A donor and its image at an impenetrable interface

Let r₁ and r₂ be the distances from z = −0.5 and z = 0.5 on the axis. An electron is kept to z > 0, with ψ = 0 on the boundary and H = −½∇² − 0.25/r₁ − 1/r₂ (its own image is neglected), in effective atomic units. Enclose E, the lowest level that is even in y, in the continuum (y, z) plane.

Bounds are rounded outwards (lower ones down, upper ones up), as are the least and greatest ratios before they are added. Gaps come from the printed numbers.

Removing the wall and merging the charges gives E ≥ −25/8. Dropping the image and moving the wall up to the nucleus instead gives E ≤ −2/9.

With ξ, η = (r₁ ± r₂) and ψ = f(ξ)g(η), 2r₁r₂(H − ε)ψ/ψ = α(ξ) + β(η), where
  αf = (1 − ξ²)f″ − ξf′ − (½εξ² + 1.25ξ)f,
  βg = (η² − 1)g″ + ηg′ + (½εη² − 0.75η)g.
For positive f and g that vanish at the wall, min α + min β ≥ 0 proves E ≥ ε, and max α + max β ≤ 0 proves E ≤ ε, since (H − ε)ψ/ψ then has one sign (Barta). Write ε = −p²/0.5. Put t = (ξ − 1)/(ξ + 1) in f and η = 1 − t in g, with derivatives in t from now on. The form f = e^(−pξ)(ξ + 1)^σ u(t), with σ = 0.625/p − 0.5, keeps α bounded. When a quotient's numerator and denominator are expanded in t^j(1 − t)^(n − j), it is a weighted mean of the ratios of their coefficients.

At p = 0.843:
  710649αu = −(710649t − 1421298t² + 710649t³)u″ − (355324.5 − 3474505.428t + 722872.5t²)u′ + (130012.608201 + 44363t)u,
  u = 64 − t,
  α = (8676131.424864 − 765286.036201t + 678509.5t²)/[710649(64 − t)],
  with ratios 8676131.424864/45481536 ≈ 0.19076, 16586976.813527/90252423 ≈ 0.18378, 8589354.888663/44770887 ≈ 0.19185.
  βg = −(2t − t²)g″ − (1 − t)g′ − (1.460649 − 2.171298t + 0.710649t²)g, and a finite β needs g″(1) = 0,
  g = (1 − t)(126 − 35t + 17t² − t⁴ + t⁵) = 126 − 161t + 52t² − 17t³ − t⁴ + 2t⁵ − t⁶,
  β = (−23.041774 + 12.706263t − 39.368237t² + 87.784781t³ − 90.620384t⁴ + 32.368053t⁵ + 2.881947t⁶ − 0.710649t⁷)/(126 − 35t + 17t² − t⁴ + t⁵),
  with ratios −23.041774/126 ≈ −0.18287, −148.586155/847 ≈ −0.17543, −447.007913/2453 ≈ −0.18223, −724.924549/3970 ≈ −0.18260, −685.50046/3879 ≈ −0.17672, −399.750092/2289 ≈ −0.17464, −135/756 ≈ −0.17857, −18/108 ≈ −0.16667.
Since 0.1837 − 0.1829 > 0, E ≥ −1.4213.

At p = 0.833:
  693889αu = −(693889t − 1387778t² + 693889t³)u″ − (346944.5 − 3352455.148t + 693472.5t²)u′ + (105289.981321 + 43368t)u,
  u = 48 − t,
  α = (5400863.603408 − 1376081.129321t + 650104.5t²)/[693889(48 − t)],
  with ratios 5400863.603408/33306672 ≈ 0.16216, 9425646.077495/65919455 ≈ 0.14299, 4674886.974087/32612783 ≈ 0.14335.
  βg = −(2t − t²)g″ − (1 − t)g′ − (1.443889 − 2.137778t + 0.693889t²)g,
  g = (1 − t)(120 − 33t + 16t² − t⁴ + t⁵) = 120 − 153t + 49t² − 16t³ − t⁴ + 2t⁵ − t⁶,
  β = (−20.26668 + 10.181697t − 34.915578t² + 83.102785t³ − 89.658335t⁴ + 32.418333t⁵ + 2.831667t⁶ − 0.693889t⁷)/(120 − 33t + 16t² − t⁴ + t⁵),
  with ratios −20.26668/120 ≈ −0.16889, −131.685063/807 ≈ −0.16318, −399.425676/2338 ≈ −0.17084, −648.08345/3785 ≈ −0.17122, −612.102835/3699 ≈ −0.16548, −359.970567/2183 ≈ −0.16490, −124.25/721 ≈ −0.17233, −17/103 ≈ −0.16505.
Since 0.1622 − 0.1631 < 0, E ≤ −1.3877.

Polynomials fitted to flatten α and β do better, and are checked exactly. Numerical solutions guide the fits and each ε. The ranges are taken at ε ≈ E, and gaps are relative to the free level's binding 2 for charge 1. Degree 2 was dropped as too coarse.
degree | range of α | range of β | lower | upper | relative gap | seconds
3 | 5.9e-5 | 0.16 | −1.54 | −1.24 | 0.15 | 0.1
4 | 9.8e-6 | 0.050 | −1.450 | −1.355 | 0.048 | 0.1
6 | 3.7e-7 | 0.0016 | −1.4064 | −1.4033 | 0.0016 | 0.1
8 | 1.9e-8 | 5.3e-5 | −1.40496 | −1.40485 | 5.5e-5 | 0.1
11 | 3.1e-10 | 3.1e-7 | −1.40490839 | −1.40490779 | 3.0e-7 | 0.2
α and β approach the separation constants 0.1745 and −0.1745 (uncertified).

Varying the nucleus's z:
nucleus's z | lower | upper
0.35 | −0.9151 | −0.9150
0.45 | −1.2587 | −1.2586
0.5 | −1.4050 | −1.4049
0.7 | −1.7876 | −1.7875